Five neutrons in the 0i13/2 shell with a quadrupole force: bounds on the lowest I = 3/2 level

Five neutrons occupy one j = 13/2 orbit, a finite basis of 14 states. In MeV,
H = −n₀ − 0.82 n₂ − 0.44 n₄ + 0.02 n₆ + 0.41 n₈ + 0.48 n₁₀ − 0.05 n₁₂,
where n_J counts the pairs of angular momentum J = 0, 2, …, 12. The pair energies are those of a pure quadrupole–quadrupole attraction, rounded. Bound E, the lowest of the three levels with total spin I = 3/2.

Bounds are rounded outwards (lower ones down, upper ones up), and the certificate's collected terms down. Gaps and percentages come from the printed numbers.

⟨H⟩ depends only on the mean n_J ≥ 0, so minimizing it under any conditions that every state obeys bounds E from below. There are 5·4/2 = 10 pairs, so E ≥ 10·(−1) = −10. Written as a sum over pairs, I² fixes X = 6 n₂ + 20 n₄ + 42 n₆ + 72 n₈ + 110 n₁₀ + 156 n₁₂ at I(I + 1) + 5·3·j(j + 1) = 15/4 + 2925/4 = 735. These sum rules give −5.53, at n₀ = 275/52 and n₁₂ = 245/52.

The square of the rank-k multipole operator (k = 2, …, 13) can't be negative. Recoupled into pairs, it is G_k = 5 + 2 Σ R_k(J) n_J ≥ 0, with R_k(J) = −14{13/2 13/2 J; 13/2 13/2 k} (a 6j symbol). With v particles unpaired (the seniority), the quasi-spin Casimir gives n₀ = (5 − v)(11 − v)/28. The levels divide into 1 with v = 3 and 2 with v = 5, so n₀ ≤ 4/7.

Of these 13 inequalities the minimum violates seven. Each step imposes the violated one that raises the bound most. Only the closest runners-up are named, and bounds come from the unrounded minima.
1. G₃ = 5 − (48620 n₀ + 31603 n₂ + 2105 n₄ − 19994 n₆ − 16654 n₈ + 10725 n₁₀ + 17303 n₁₂)/24310 is −8.93 there. Imposing G₃ ≥ 0 gives E ≥ −3.32, at n₂ ≈ 1.31, n₄ ≈ 4.62 and n₁₂ ≈ 4.07. In its place, G₁₃ (which was −5.6) would give −3.81, G₅ (which was −9.3) would give −4.53 and n₀ ≤ 4/7 would give −4.83.
2. G₄ = 5 + (7956 n₀ + 3519 n₂ − 2263 n₄ − 3006 n₆ + 1494 n₈ + 2349 n₁₀ − 3861 n₁₂)/3978 is −0.42 there. Imposing G₄ ≥ 0 gives E ≥ −3.27, at n₀ ≈ 0.911, n₄ ≈ 4.89, n₆ ≈ 0.151 and n₁₂ ≈ 4.04. In its place, G₆ (which was −0.52) would give −3.31.
3. Imposing n₀ ≤ 4/7 gives E ≥ −3.27, at n₀ = 4/7, n₂ ≈ 0.613, n₄ ≈ 4.52, n₆ ≈ 0.252 and n₁₂ ≈ 4.04. In its place, G₉ (which was −0.59) would give −3.27.
Now all 13 hold. For a certificate, subtract the conditions with rounded multipliers, collect terms, and give all 10 pairs the lowest coefficient:
H ≥ H − 0.4085 G₃ − 0.1289 G₄ − 0.007124 (4/7 − n₀) − 0.005126 (X − 735)
≥ 1.0765 − 0.4337 n₀ − 0.4338 n₂ − 0.4339 n₄ − 0.4339 n₆ − 0.2874 n₈ + 0.0202 n₁₀ − 0.4338 n₁₂
≥ 1.0765 − 10·0.4339 ≥ −3.27.
Leaving out one group at a time, the linear program falls to −4.83 without the odd-rank G_k, to −3.32 without the even-rank G_k and by just 0.002 (before rounding) without seniority.

Trial states in this sector bound E from above. The one of seniority 3, with n_J ≈ 0.57, 0.40, 0.53, 3.09, 2.10, 1.64, 1.67, gives E ≤ 0.50. The best I = 3/2 vector in 101 determinants (40 ms), with n_J ≈ 0.01, 1.05, 1.91, 1.35, 1.90, 2.03, 1.76, gives E ≤ −0.01. (A state of greatest G₂ does as well, to two decimals.) The best vector's excess of 3.26 MeV over −3.27 comes from the certificate's terms (multiplier times value in the unrounded state), led by 0.4085·3.72 for G₃ (47%), 0.4541·2.03 for n₁₀ (28%), 0.1289·4.04 for G₄ (16%) and 0.1465·1.90 for n₈ (9%).

For O of the form a†a†a† (T1) or a†a†a (T2), the three-body terms of O†O + OO† ≥ 0 cancel, which leaves 34 matrix conditions on the n_J, of size ≤ 7. Step 3 violates 17, above all T2 at rank 19/2. That one implies 32 n₀ − 12 n₂ − 28 n₄ + 52 n₆ + 85 n₈ + 47 n₁₀ − 21 n₁₂ ≥ 0, where step 3 has −187, and this cut alone gives −3.01. With all 34, a minimum (uncertified) has n_J ≈ 0.57, 1.39, 1.95, 1.64, 0.59, 0.54, 3.32.
conditions | E ≥ | gap | time
sum rules | −5.53 | 708% | <1 ms
linear program | −3.27 | 418% | 1 ms
+ T1 | −3.01 | 385% | 10 ms
+ T2 | −2.21 | 282% | 40 ms
Gaps to the upper bound are shares of the 0.78 MeV of binding below 0.77, the mean energy of all states. So −2.21 ≤ E ≤ −0.01 MeV, with the lower bound from the T2 row, whose own certificate isn't printed.

Nearby spins have these numbers of levels, two lower bounds and upper bound.
I | levels | linear program | + T1, T2 | E ≤
1/2 | 1 | −3.28 | −2.22 | −0.36
3/2 | 3 | −3.27 | −2.21 | −0.01
5/2 | 5 | −3.24 | −2.19 | −0.86
7/2 | 5 | −3.20 | −2.15 | −0.91
9/2 | 7 | −3.16 | −2.09 | −1.86
11/2 | 7 | −3.10 | −2.03 | −1.71
13/2 | 8 | −3.04 | −1.95 | −1.52
15/2 | 8 | −2.96 | −1.84 | −1.32
The ground state lies at or below −1.86. Run on all 22 possible spins, listed or not, the linear program leaves I ≤ 31/2 for it, the least bound among the rest being −1.68 at I = 33/2. Adding T1 and T2 leaves I ≤ 13/2, the least bound among the rest being −1.84 at I = 15/2.